Counting the levels of SiH¹⁴⁺ under −4.5 at R = 4

An electron in ℝ³ has H = −½Δ − 14/r_A − 1/r_B in atomic units, with A and B fixed 4 apart. How many states, not counting spin, lie below E = −4.5?

Intervals for energies are rounded outwards (lower ends down, upper ends up). The percentage comes from the printed numbers.

The united atom, of charge 15, has n < 5 there, or 1 + 4 + 9 + 16 = 30 states. The classical phase space holds 37.1. None of this is a proof.

With ξ = (r_A+r_B)/4, η = (r_B−r_A)/4 and axial angular momentum ±m, 2r_Ar_B(H + 4.5) splits into
X = −∂(ξ²−1)∂ + m²/(ξ²−1) + 36(ξ²−1) − 60ξ and Y = −∂(1−η²)∂ + m²/(1−η²) + 36(1−η²) − 52η.
Its positive prefactor keeps the number of negative directions, so each pair of eigenvalues with αᵢ + βⱼ < 0 is one level under −4.5, whose united-atom name has l = j+m and n = i+l+1. On Laguerre and Legendre series X and Y are diagonal plus squares. Dropping all squares gives αᵢ ≥ 12(2i+m+1) − m²/4 − 80 and βⱼ ≥ l(l+1) − 52. Keeping the squares among the first N and L coefficients raises these floors, and setting the other coefficients to zero gives ceilings. That brackets the number of levels at each m:
N | L | m=0 | m=1 | m=2 | m=3 | m≥4 | states | time
0 | 0 | 0–41 | 0–32 | 0–23 | 0–15 | 0–16 | 0–213 | 1 ms
2 | 3 | 3–35 | 3–25 | 2–15 | 1–9 | 0–5 | 15–143 | 8 ms
3 | 5 | 7–26 | 5–16 | 3–8 | 1–4 | 0–1 | 25–84 | 8 ms
4 | 7 | 10–17 | 6–11 | 3–5 | 1–2 | 0 | 30–53 | 9 ms
5 | 9 | 10–13 | 6–7 | 3 | 1 | 0 | 30–35 | 10 ms
6 | 12 | 10–11 | 6 | 3 | 1 | 0 | 30–31 | 10 ms
8 | 16 | 10 | 6 | 3 | 1 | 0 | 30 | 20 ms

Here are the eigenvalues, each certified to a unit in its last place, and the last β with which each α has a negative sum. All of them grow with m, so the first empty m ends the list.
m = 0: α = −52.889, −34.713, −11.764, 14.831, 44.535, …; β = −37.055, −8.484, 16.773, 37.987, 52.901, …. −52.889 pairs up to 37.987 (1sσ to 4fσ); −34.713 pairs up to 16.773 (2sσ to 4dσ); −11.764 pairs up to −8.484 (3sσ, 4pσ); 14.831 pairs up to −37.055 (4sσ).
m = 1: α = −45.2, −24.3, 0.6, 28.9, …; β = −21.9, 5.1, 28.5, 47.3, …. −45.2 pairs up to 28.5 (2pπ to 4fπ); −24.3 pairs up to 5.1 (3pπ, 4dπ); 0.6 pairs up to −21.9 (4pπ).
m = 2: α = −37.1, −13.8, 12.9, …; β = −6.5, 18.9, 40.5, …. −37.1 pairs up to 18.9 (3dδ, 4fδ); −13.8 pairs up to −6.5 (4dδ).
m = 3: α = −28.6, −3.4, …; β = 9.1, 33.0, …. −28.6 pairs up to 9.1 (4fφ).
m = 4: α = −20.0, …; β = 25.2, …. No sum is negative.
That makes exactly 10 + 2×(6 + 3 + 1) = 30 states.

The last level in is 4sσ, in [−6.3141, −6.3140], and the first out is 5gσ, in [−4.4985, −4.4984]. Phase space was 24% too high.

At R = 2, X's last terms become 9(ξ²−1) − 30ξ, and Y's 9(1−η²) − 26η.
m = 0: α = −30.5, −22.8, −11.2, 3.6, 20.9, …; β = −17.3, −1.0, 12.6, 22.5, 28.9, 37.3, …. −30.5 pairs up to 28.9 (1sσ to 5gσ); −22.8 pairs up to 22.5 (2sσ to 5fσ); −11.2 pairs up to −1.0 (3sσ, 4pσ); 3.6 pairs up to −17.3 (4sσ).
m = 1: α = −28.7, −18.1, −4.7, 11.5, …; β = −8.4, 6.7, 18.9, 28.1, 37.2, …. −28.7 pairs up to 28.1 (2pπ to 5gπ); −18.1 pairs up to 6.7 (3pπ, 4dπ); −4.7 pairs up to −8.4 (4pπ).
m = 2: α = −26.1, −13.5, 1.6, …; β = 1.0, 15.0, 26.5, …. −26.1 pairs up to 15.0 (3dδ, 4fδ); −13.5 pairs up to 1.0 (4dδ).
m = 3: α = −23.2, −8.8, …; β = 11.0, 24.3, …. −23.2 pairs up to 11.0 (4fφ).
m = 4: α = −20.0, …; β = 21.7, …. No sum is negative.
That makes exactly 12 + 2×(7 + 3 + 1) = 34 states. From R = 4, the list gains 5gπ, 5gσ and 5fσ.

At R = 8, X's last terms become 144(ξ²−1) − 120ξ, and Y's 144(1−η²) − 104η.
m = 0: α = −100.4, −58.4, −11.9, 38.4, 92.3, …; β = −76.9, −24.2, 24.8, 69.6, 109.7, …. −100.4 pairs up to 69.6 (1sσ to 4fσ); −58.4 pairs up to 24.8 (2sσ to 4dσ); −11.9 pairs up to −24.2 (3sσ, 4pσ); 38.4 pairs up to −76.9 (4sσ).
m = 1: α = −80.5, −36.2, 12.3, 64.5, …; β = −49.6, 1.2, 48.3, 90.9, …. −80.5 pairs up to 48.3 (2pπ to 4fπ); −36.2 pairs up to 1.2 (3pπ, 4dπ); 12.3 pairs up to −49.6 (4pπ).
m = 2: α = −60.5, −14.0, 36.5, …; β = −22.3, 26.8, 71.8, …. −60.5 pairs up to 26.8 (3dδ, 4fδ); −14.0 pairs up to −22.3 (4dδ).
m = 3: α = −40.3, 8.3, …; β = 5.2, 52.5, …. −40.3 pairs up to 5.2 (4fφ).
m = 4: α = −20.0, …; β = 32.9, …. No sum is negative.
That makes exactly 10 + 2×(6 + 3 + 1) = 30 states.